Bosons with three-body repulsion on the kagome lattice at filling 2

Each site of the infinite kagome lattice (corner-sharing triangles) holds any number of bosons, n = b†b. A site has 4 neighbours.
H = −Σ_⟨ij⟩ K_ij + Σ u_i, with K_ij = b_i†b_j + h.c. and u = −(3/2)n(n − 1) + (8/3)n(n − 1)(n − 2).
Bound e, the lowest energy per site at mean density ⟨n⟩ = 2.

Bounds and percentage ranges are rounded outwards (lower ends down, upper ends up). Gaps and other percentages come from the printed numbers.

Anderson's bound writes H as a sum of overlapping cluster Hamiltonians h, each at least its lowest level. Single bonds need no chemical potential here. Each h conserves N = Σ n, so small N can be diagonalized (levels at or near the minimum are rounded down, to certified floors). For the tail of large N, h is bounded by a sum of one-site floors, since ±K_ij ≤ n_i + n_j.
A bond has h = −K₁₂ + ¼(u₁ + u₂). On |2, 2⟩, |3, 1⟩, |4, 0⟩ (symmetrized) it is [−3/2, −2√3, 0; −2√3, 7/4, −2; 0, −2, 23/2]. For N = 0…5 the lowest levels are 0, −1, −2.41, −3.339, −3.7785, −2.574. For whole n the floor is (2/3)n³ − 2.375n² + (17/24)n ≥ 2n − 7.25 on each end, so h ≥ 2N − 14.5, which is at least −2.5 from N = 6 on. So e ≥ 2 × (−3.7785) ≥ −7.557.

For the star of bonds around a site, let h be 0.6u − 1.25n at the centre, plus the mean of 0.4u + 0.1n − 2K over its 4 neighbours. For N = 0…14 the lowest levels are 0, −1.798, −4.911, −5.767, −6.517, −7.154, −7.699, −8.147, −8.488, −8.693, −8.6989, −8.385, −7.687, −6.567, −4.928. For whole n the floor is 1.6n³ − 5.7n² + 0.85n ≥ 3n − 14.55 on the centre and (4/15)n³ − 0.95n² + (5/24)n ≥ 3n − 9.725 on each of 4 tips, so h ≥ 3N − 53.45, which is at least −8.45 from N = 15 on. The stars add up to H with u replaced by u − 1.15n, so e ≥ 2.3 − 8.6989 ≥ −6.399.

Trial states bound e from above. The best Gutzwiller product of one-site states that was found has probabilities P(0), P(1), … ≈ 0.016, 0.179, 0.600, 0.198, 0.007, <0.001, … with |⟨b⟩| = 1.19. From its unrounded amplitudes, on-site energy −0.10868 and hopping −5.64129 give e ≤ −5.749. Products of clusters of 2 sites, holding 1/4 of the bonds, give −5.799. Those of 3 sites, holding 1/2 of the bonds, give −5.867.

In the table, a cluster's bonds first have equal weights within a class, each with its share of its ends. Then each u, n and bond gets its own weight. The chemical potential is optimized for every entry. Sectors up to the listed N are certified one by one, on symmetric states, which hold the lowest level by Perron–Frobenius. A double star is a bond and every bond that touches it. A star's rim is the bonds among its tips. 'With all neighbours' adds every adjacent site, and all bonds among them. Gaps from the reweighted bounds to −5.867 are relative to T = 5.70, the size of the hopping energy in the cluster product.
clusters | sites | N ≤ | states in the largest sector | e ≥ (equal) | e ≥ (reweighted) | gap | seconds
bonds | 2 | 24 | 13 | −7.557 | −7.557 | 30% | 0.07
triangles | 3 | 10 | 14 | −6.875 | −6.875 | 18% | 0.04
stars | 5 | 15 | 295 | −6.426 | −6.399 | 9.3% | 0.4
stars with their rims | 5 | 15 | 610 | −6.488 | −6.399 | 9.3% | 0.6
double stars | 7 | 21 | 46627 | −6.307 | −6.266 | 7.0% | 45
bonds with all neighbours | 7 | 21 | 46627 | −6.369 | −6.266 | 7.0% | 46

Once averaged over the lattice's symmetries, a state has the same ⟨n⟩, ⟨u⟩ and ⟨K⟩ throughout each class, and reweighting exploits that. The optimum of the equally weighted double stars has these uncertified averages:
part | averages | its best share of the class's u or K
α: 2 sites of degree 4 | ⟨n⟩ = 2.00, ⟨u⟩ = −0.23 | 0.70
β: 1 site of degree 2 | ⟨n⟩ = 2.00, ⟨u⟩ = −0.41 | 0.11
γ: 4 sites of degree 1 | ⟨n⟩ = 2.00, ⟨u⟩ = −0.69 | 0.19
1 bond α–α | ⟨K⟩ = 2.85 | 0.26
2 bonds α–β | ⟨K⟩ = 2.98 | 0.25
4 bonds α–γ | ⟨K⟩ = 2.98 | 0.49
After reweighting, ⟨u⟩ = −0.35 on sites and ⟨K⟩ = 2.96 on bonds. Leaving the weights of n, of u or of the bonds unoptimized gives −6.274, −6.301 or −6.291. With all weights free, also making equivalent sites agree on every P(n) up to n = 5 gives −6.264. At the reweighted optimum (−6.266) the 7-site cluster has N = 14, and P(n) ≈ 0.012, 0.171, 0.626, 0.186, 0.005, <0.001, … on a site of degree 4, against 0.015, 0.178, 0.607, 0.194, 0.006, <0.001, … in the cluster product. Thus −6.264 ≤ e ≤ −5.867, and the Gutzwiller bound is too high by 2.0% to 9.1% of T.

With the hopping scaled by s, using reweighted stars with their rims:
s | e ≥ | Gutzwiller e ≤ | its largest |⟨b⟩|
1/4 | −3.158 | −3.000 | 0
1/2 | −3.816 | −3.344 | 0.92
3/4 | −4.977 | −4.416 | 1.11
5/4 | −7.950 | −7.214 | 1.23
3/2 | −9.579 | −8.761 | 1.26
2 | −12.982 | −12.017 | 1.29
As e is concave in s, the true hopping energy at s = 1 is at least (−12.982 + 5.867)/1 = −7.115 and at most (−5.867 + 3.816)/0.5 = −4.102.